A quantum dot of twelve unit cubes in three layers

Layer 1:
· · · ·
A · B ·
· · · ·
· · · ·

Layer 2:
· C · ·
D E F G
H · · ·
I · · ·

Layer 3:
· · J ·
· · K L
· · · ·
· · · ·

Layers are stacked along z, with x to the right and y up the page. Bound the lowest eigenvalue λ of the continuum −∇² in the union of A to L, with ψ = 0 on its surface. How is the kinetic energy shared between the directions?

Bounds, including the ranges in percent, are rounded outwards (lower ones down, upper ones up). Gaps and those ranges come from the printed bounds.

Enlarging the dot lowers λ, so the enclosing 4×4×3 box gives λ ≥ π²(1/16 + 1/16 + 1/9) ≥ 2.330. The ball of the same volume 12, with a radius just under 1.4203, lies lower too (Faber–Krahn), so λ ≥ π²/1.4203² ≥ 4.892. Along a wall-to-wall chord of length ℓ, the kinetic energy is at least π²/ℓ² per unit probability. Summed over the axis-parallel chords through a point, 1/ℓ² is 1/16 + 1/9 + 1/4 = 61/144 in D; 1/9 + 1/4 + 1/4 = 11/18 in K; 1/16 + 1/9 + 1 = 169/144 in F; 1/16 + 1/4 + 1 = 21/16 in E and G; 1/4 + 1/4 + 1 = 3/2 in L; 1/9 + 1 + 1 = 19/9 in B, H and I; and no less in A, C and J. So λ ≥ 61π²/144 ≥ 4.180.

A plane section, which costs at least its own lowest level (certified separately), can replace two of the chords. Each cube then pays for its section and for the chord normal to it.

normal | sections and their lower bounds | a cheapest cube | λ ≥
x | ADHI, BFJK 9.35; CE, GL 12.33 | D: 9.35 + π²/16 | 9.96
y | ABDEFGKL 4.30; C, H, I, J 19.73 | D: 4.30 + π²/9 | 5.39
z | CDEFGHI 7.63; JKL 9.58; A, B 19.73 | F: 7.63 + π²/9 | 8.72

The inscribed 2×1×2 box FGKL gives λ ≤ 3π²/2 ≤ 14.81. A better trial state mixes the normalized ground states of four boxes, each extended by zero: u₁ on FGKL (2×1×2, level 14.81), u₂ on DEFG (4×1×1, level 20.36), u₃ on BFK (1×1×3, level 20.84) and u₄ on JK (1×2×1, level 22.21). Where they overlap, (∫uᵢuⱼ, ∫∇uᵢ·∇uⱼ) is (0.360, 4.67) for u₁u₂; (0.486, 6.54) for u₁u₃; (0.216, 1.61) for u₁u₄; (0.415, 4.81) for u₂u₃; (0.214, 2.89) for u₃u₄. These are rounded to the safe side, and ψ = 10u₁ + u₂ + u₃ + 2u₄ has ∫ψ² ≥ 133.246 and ∫|∇ψ|² ≤ 1920.82, so λ ≤ 14.42.

Hersch's method gives each shared face its own number p, and adds p∫ψ² over that face to the energy on one side and −p∫ψ² on the other, which changes nothing in total. Each cube then separates into intervals with these Robin coefficients at their ends (∞ at walls), and λ is at least the lowest cube's level. The table gives each interval's two coefficients and its ground state, with rounded constants and coordinates measured within the cube, and adds up the exact levels, each rounded down.

cube | x ends: ground state | y | z | level ≥
A | (∞, ∞): sin(πx) | (∞, ∞): sin(πy) | (∞, −2.6): sinh(2.57z) | 9.86 + 9.86 − 6.61 = 13.11
B | (∞, ∞): sin(πx) | (∞, ∞): sin(πy) | (∞, −2.6): sinh(2.57z) | 9.86 + 9.86 − 6.61 = 13.11
C | (∞, ∞): sin(πx) | (−2.6, ∞): sinh(2.57(1−y)) | (∞, ∞): sin(πz) | 9.86 − 6.61 + 9.86 = 13.11
D | (∞, −0.5): sin(1.17x) | (2.6, ∞): sin(2.40(1−y)) | (2.6, ∞): sin(2.40(1−z)) | 1.35 + 5.74 + 5.74 = 12.83
E | (0.5, −1.6): cosh(1.66x + 0.31) | (∞, 2.6): sin(2.40y) | (∞, ∞): sin(πz) | −2.77 + 5.74 + 9.86 = 12.83
F | (1.6, 0.7): cos(1.35x − 0.87) | (∞, ∞): sin(πy) | (2.6, −0.2): sin(1.01z + 0.37) | 1.81 + 9.86 + 1.01 = 12.68
G | (−0.7, ∞): sin(0.921(1−x)) | (∞, ∞): sin(πy) | (∞, −0.2): sin(1.43z) | 0.84 + 9.86 + 2.05 = 12.75
H | (∞, ∞): sin(πx) | (2.6, −2.6): exp(2.6y) | (∞, ∞): sin(πz) | 9.86 − 6.76 + 9.86 = 12.96
I | (∞, ∞): sin(πx) | (∞, −2.6): sinh(2.57y) | (∞, ∞): sin(πz) | 9.86 − 6.61 + 9.86 = 13.11
J | (∞, ∞): sin(πx) | (−2.6, ∞): sinh(2.57(1−y)) | (∞, ∞): sin(πz) | 9.86 − 6.61 + 9.86 = 13.11
K | (∞, 1): sin(2.03x) | (∞, 2.6): sin(2.40y) | (0.2, ∞): sin(1.69(1−z)) | 4.11 + 5.74 + 2.85 = 12.70
L | (−1, ∞): (1−x) | (∞, ∞): sin(πy) | (0.2, ∞): sin(1.69(1−z)) | 9.86 + 2.85 = 12.71

Hence λ ≥ 12.68, set by F, which beats the planes' 9.96. Subdividing tightens this. Each row below uses the optimal p on its grid for the lower bound, and Rayleigh–Ritz with piecewise triquadratic functions for the upper one. Graded parts grow as 1:3:5 from both ends.

parts per side | numbers p | functions | lower | upper | gap/upper | time
1 | 12 | 25 | 12.75 | 13.91 | 8.3% | 10 ms
2 equal | 192 | 435 | 12.99 | 13.72 | 5.3% | 50 ms
4 equal | 1920 | 4711 | 13.28 | 13.61 | 2.4% | 0.4 s
4 graded | 1920 | 4711 | 13.37 | 13.59 | 1.6% | 0.4 s
6 graded | 6912 | 17435 | 13.46 | 13.57 | 0.81% | 3.0 s

Let T be the ground state's kinetic energy along one axis. Multiplying that term by t is the same as dividing lengths along the axis by √t, and the new level is at most 13.57 + (t − 1)T.

axis | t | lower | upper | hence
x | 0.64 | 12.38 | 12.61 | T ≤ 3.31
x | 1.44 | 14.37 | 14.60 | T ≥ 1.81
y | 0.64 | 10.24 | 10.40 | T ≤ 9.25
y | 1.44 | 16.76 | 17.10 | T ≥ 7.25
z | 0.64 | 12.30 | 12.55 | T ≤ 3.53
z | 1.44 | 14.41 | 14.63 | T ≥ 1.90

With 13.46 ≤ λ ≤ 13.57, T is 13% to 25% of λ along x (the best trial state has 18.3%), 53% to 69% of λ along y (the best trial state has 63.0%) and 14% to 27% of λ along z (the best trial state has 18.7%).